Free energy of a four-state model with exclusions on the square lattice

Each site of the infinite square lattice is in one of the states a, b, c, d. Nearest neighbours may not form the pairs ad, bb, bc, cc or cd, in either order. The states have activities (1, 3, 2, 2). Bound κ = lim Z^(1/N), where Z sums these weights on a rectangle of N sites with free boundaries. The free energy per site is −kT ln κ.

Bounds are rounded outwards (lower ones down, upper ones up), and the gaps between them come from the printed numbers.

Let λₙ and μₙ be the growth factors of Z per row on an open strip and on a cylinder, with rows of n sites. Building Z column by column instead uses a matrix S that is symmetric, because the weights are mirror symmetric. Rayleigh's principle for S, with half of a strip as trial vector, gives κ^(n−m) ≥ λₙ/λₘ for odd m < n, and tr Sⁿ gives κⁿ ≤ μₙ for even n (Calkin–Wilf).

Each growth factor is the top eigenvalue of a transfer matrix T. Rows equivalent under spatial symmetry form one class, as do those joined by a slash, which continue alike. Entry (i, j) sums the weights of all rows of class j that can follow one of class i. Rows that are forbidden, or that nothing can follow, are left out.

Strip of 1, on a, b, c, d: T = [1 3 2 0; 1 0 0 2; 1 0 0 0; 0 3 0 2] has the characteristic factor x³ − x² − 11x − 6, so λ₁ ≈ 4.0672.
Strip of 2, on aa, ab, ac, bd, dd: T = [1 6 4 0 0; 1 3 2 6 0; 1 3 2 0 0; 0 3 0 6 4; 0 0 0 12 4] maps (13, 22, 7, 33, 43) to (173, 291, 93, 436, 568), so 568/43 ≤ λ₂ ≤ 173/13. Numerically, λ₂ ≈ 13.214. Closing it changes nothing, so μ₂ = λ₂.
Strip of 3, on aaa, aab, aac, aba, abd, aca, bab, bac, bdb, bdd, cac, dbd, ddd: T = [1 6 4 3 0 2 9 12 0 0 4 0 0; 1 3 2 3 6 2 0 0 0 0 0 0 0; 1 3 2 3 0 2 0 0 0 0 0 0 0; 1 6 4 0 0 0 9 12 18 0 4 0 0; 0 3 0 0 0 0 9 6 18 12 0 0 0; 1 6 4 0 0 0 9 12 0 0 4 0 0; 1 0 0 3 12 2 0 0 0 0 0 12 0; 1 0 0 3 6 2 0 0 0 0 0 0 0; 0 0 0 3 12 0 0 0 0 0 0 12 8; 0 0 0 0 6 0 0 0 0 12 0 12 8; 1 0 0 3 0 2 0 0 0 0 0 0 0; 0 0 0 0 0 0 9 0 18 24 0 0 8; 0 0 0 0 0 0 0 0 18 24 0 12 8] maps (34, 23, 9, 75, 105, 28, 83, 21, 117, 134, 7, 174, 204) to (1516, 1032, 402, 3341, 4656, 1235, 3663, 945, 5205, 5958, 315, 7701, 9042), so 1235/28 ≤ λ₃ ≤ 315/7. Numerically, λ₃ ≈ 44.372.
Cylinder of 3, on aaa, aab/aac, bdd, ddd: T = [1 15 0 0; 1 10 0 0; 0 0 24 8; 0 0 36 8] has the characteristic factor x² − 32x − 96, so μ₃ = 16 + 4√22 ≈ 34.762.
Cylinder of 4, on aaaa, aaab, aaac, abab, abac, abdb, acac, bdbd, bddd, dddd: T = [1 12 8 18 24 0 8 0 0 0; 1 9 6 9 12 18 4 0 0 0; 1 9 6 9 12 0 4 0 0 0; 1 6 4 9 12 36 4 36 0 0; 1 6 4 9 12 18 4 0 0 0; 0 3 0 9 6 36 0 36 24 0; 1 6 4 9 12 0 4 0 0 0; 0 0 0 9 0 36 0 36 48 16; 0 0 0 0 0 18 0 36 72 16; 0 0 0 0 0 0 0 72 96 16], so μ₄ ≈ 138.20.

Each eigenvalue lies between a Rayleigh quotient and the largest ratio (Tv)ᵢ/vᵢ of a positive vector (Collatz–Wielandt), and what follows uses those enclosures unrounded, or the exact values. The table takes the best m, and gives the least gap so far in ln κ over the estimated entropy, Δ ≈ 0.43 per site. The time at n = 5 includes finding μ₅.
n | m | κ ≥ | κ ≤ | gap/Δ | time
2 | 1 | 3.2489 | 3.6352 | 26% | <0.01 s
3 | 1 | 3.3029 | – | 22% | <0.01 s
4 | 3 | 3.3772 | 3.4287 | 3.5% | <0.01 s
5 | 3 | 3.3792 | – | 3.4% | 0.02 s
6 | 5 | 3.3821 | 3.3987 | 1.1% | 0.06 s
7 | 5 | 3.3823 | – | 1.1% | 0.07 s
8 | 7 | 3.3825 | 3.3897 | 0.49% | 2 s
9 | 7 | 3.3826 | – | 0.49% | 2 s

Parity matters here: μ₃^(1/3) = 3.264 is below κ. The trial vector may also weight the states a, b, c, d along each side of the strip: (3, 4, 1, 5) lifts √(λ₃/λ₁) from 3.3029 to 3.3743, and (2, 3, 0, 3) lifts √(λ₅/λ₃) from 3.3792 to 3.3821.

Altogether 3.3826 ≤ κ ≤ 3.3897, so 1.2186 ≤ ln κ ≤ 1.2208. With all weights raised to the powers 1 ∓ 0.2, μ₈ gives κ ≤ 2.8914 and κ ≤ 3.9769. As ln κ is convex in that power, chords to κ ≥ 3.3826 bound its slope, the mean log weight per site: 0.784 ≤ ⟨ln w⟩ ≤ 0.810. So the entropy has 0.408 ≤ ln κ − ⟨ln w⟩ ≤ 0.437.